Do 6fπ and 6hπ cross in ClH¹⁷⁺?

An electron in ℝ³ has H = −½Δ − 17/r_A − 1/r_B in atomic units, with A and B fixed R apart. In ξ = (r_A+r_B)/R and η = (r_B−r_A)/R, the level 6fπ has axial angular momentum m = 1, 2 nodes in ξ and 2 nodes in η, and 6hπ has m = 1, no node in ξ and 4 nodes in η (the names are those of the united atom). Are their energies E(R) ever equal?

Bounds are rounded outwards (lower ones down, upper ones up). The column "apart by at least" and the percentage come from the printed bounds.

6fπ starts from charge 18's 6f as −9/2 − (17/140)R². 4pπ, 5dπ and 6fπ never cross, so at large R they end at −289/32 (n = 4 on A), −289/50 (n = 5 on A) and −289/72 (n = 6 on A), 6fπ with parabolic numbers n₁ = 2, n₂ = 2. There it is about −289/72 − 1/R.
6hπ starts from charge 18's 6h as −9/2 − 0.03566R². 2pπ, 3dπ, 4fπ, 5gπ and 6hπ never cross, so at large R they end at −289/8 (n = 2 on A), −289/18 (n = 3 on A), −289/32 (n = 4 on A), −289/50 (n = 5 on A) and −289/72 (n = 6 on A), 6hπ with parabolic numbers n₁ = 0, n₂ = 4. There it is about −289/72 − 1/R − 36/(17R²).
These series put 6fπ lower at small R and 6hπ lower at large R.

With E = −2p²/R², 2r_Ar_B(H−E) is the sum of X = −∂(ξ²−1)∂ + 1/(ξ²−1) + p²(ξ²−1) − 18Rξ on ξ > 1 and Y = −∂(1−η²)∂ + 1/(1−η²) + p²(1−η²) − 16Rη on |η| < 1. 6fπ pairs X's third eigenvalue α with Y's third β, and 6hπ the lowest with the fifth. As α + β grows with p and vanishes at the level, a level is above a trial energy exactly when its α + β > 0 there. On Laguerre and Legendre series, X and Y are diagonal plus a sum of squares. Dropping the squares beyond a cut gives exact floors under α and β, and zeroing the coefficients beyond it gives ceilings.
At R = 0.7 and p = 1.053, 6fπ has α ≤ −13.47 and β ≤ 13.46, so α + β ≤ −0.01; 6hπ has α ≥ −31.00 and β ≥ 31.04, so α + β ≥ 0.04. So 6fπ < −2(1.053/0.7)² < 6hπ.
At R = 1 and p = 1.505, 6fπ has α ≥ −14.45 and β ≥ 14.56, so α + β ≥ 0.11; 6hπ has α ≤ −32.19 and β ≤ 32.15, so α + β ≤ −0.04. So 6hπ < −2(1.505/1)² < 6fπ.
Hence they cross between 0.7 and 1. At 1, cuts at N Laguerre and L Legendre terms give:
N | L | 6hπ | 6fπ | apart by at least | time
4 | 6 | [−4.97, −4.42] | [−4.89, −4.32] | overlap | 10 ms
5 | 8 | [−4.5445, −4.5366] | [−4.5089, −4.5065] | 0.0277 | 10 ms
6 | 10 | [−4.5372, −4.5371] | [−4.5085, −4.5084] | 0.0286 | 10 ms

Bisecting [0.7, 1], with cuts that enclose each level to 1/30 of their difference before rounding:
R | 6fπ | 6hπ | lower | N, L (each the larger of the two levels')
0.8 | [−4.5255, −4.5253] | [−4.5236, −4.5234] | 6fπ | 6, 9
0.9 | [−4.519, −4.518] | [−4.531, −4.529] | 6hπ | 6, 9
0.85 | [−4.5224, −4.5223] | [−4.5267, −4.5265] | 6hπ | 6, 9
0.82 | [−4.52430, −4.52429] | [−4.52470, −4.52469] | 6hπ | 7, 10
0.81 | [−4.52489, −4.52486] | [−4.52409, −4.52407] | 6fπ | 7, 10
0.815 | [−4.52459, −4.52458] | [−4.52439, −4.52438] | 6fπ | 7, 10
0.818 | [−4.52442, −4.52441] | [−4.52458, −4.52456] | 6hπ | 7, 10
0.816 | [−4.524529, −4.524527] | [−4.524449, −4.524446] | 6fπ | 7, 10
A crossing lies in [0.816, 0.818], a range of 0.25%. The product RE falls as R grows, by the virial theorem, so the energy there is between 0.818×(−4.5245)/0.816 ≥ −4.536 and 0.816×(−4.5245)/0.818 ≤ −4.513, using long cuts for 6fπ's floor at 0.818 and its ceiling at 0.816.

There, uncertified, 6fπ has kinetic energy 4.477, ⟨ξ⟩ = 3.14 and ⟨η⟩ = −0.09 in its eigenfunctions of X and Y, and 6hπ has 4.575, 4.46 and −0.10, so the slopes differ by 0.098/0.816 ≈ 0.12. Both have m = 1, yet the non-crossing rule fails, because α is a further conserved quantity: about −13.9 for 6fπ and −31.4 for 6hπ.

Since RE falls, on a stretch [x, y] the difference 6fπ − 6hπ is at least (y × 6fπ's floor at y − x × 6hπ's ceiling at x)/y:
on [1.916, 2], (1.916×4.62 − 2×4.39)/2 ≥ 0.0359;
on [1.841, 1.916], (1.841×4.61 − 1.916×4.4)/1.916 ≥ 0.0295;
on [1.774, 1.841], (1.774×4.61 − 1.841×4.4)/1.841 ≥ 0.0422;
on [1.713, 1.774], (1.713×4.6 − 1.774×4.41)/1.774 ≥ 0.0318;
on [1.658, 1.713], (1.658×4.6 − 1.713×4.42)/1.713 ≥ 0.0323;
on [1.609, 1.658], (1.609×4.59 − 1.658×4.43)/1.658 ≥ 0.0243;
on [1.564, 1.609], (1.564×4.59 − 1.609×4.43)/1.609 ≥ 0.0316;
on [1, 1.0038], (1×4.537 − 1.0038×4.509)/1.0038 ≥ 0.0108.
With 37 more such stretches, not shown, that excludes a crossing from 1 to 2.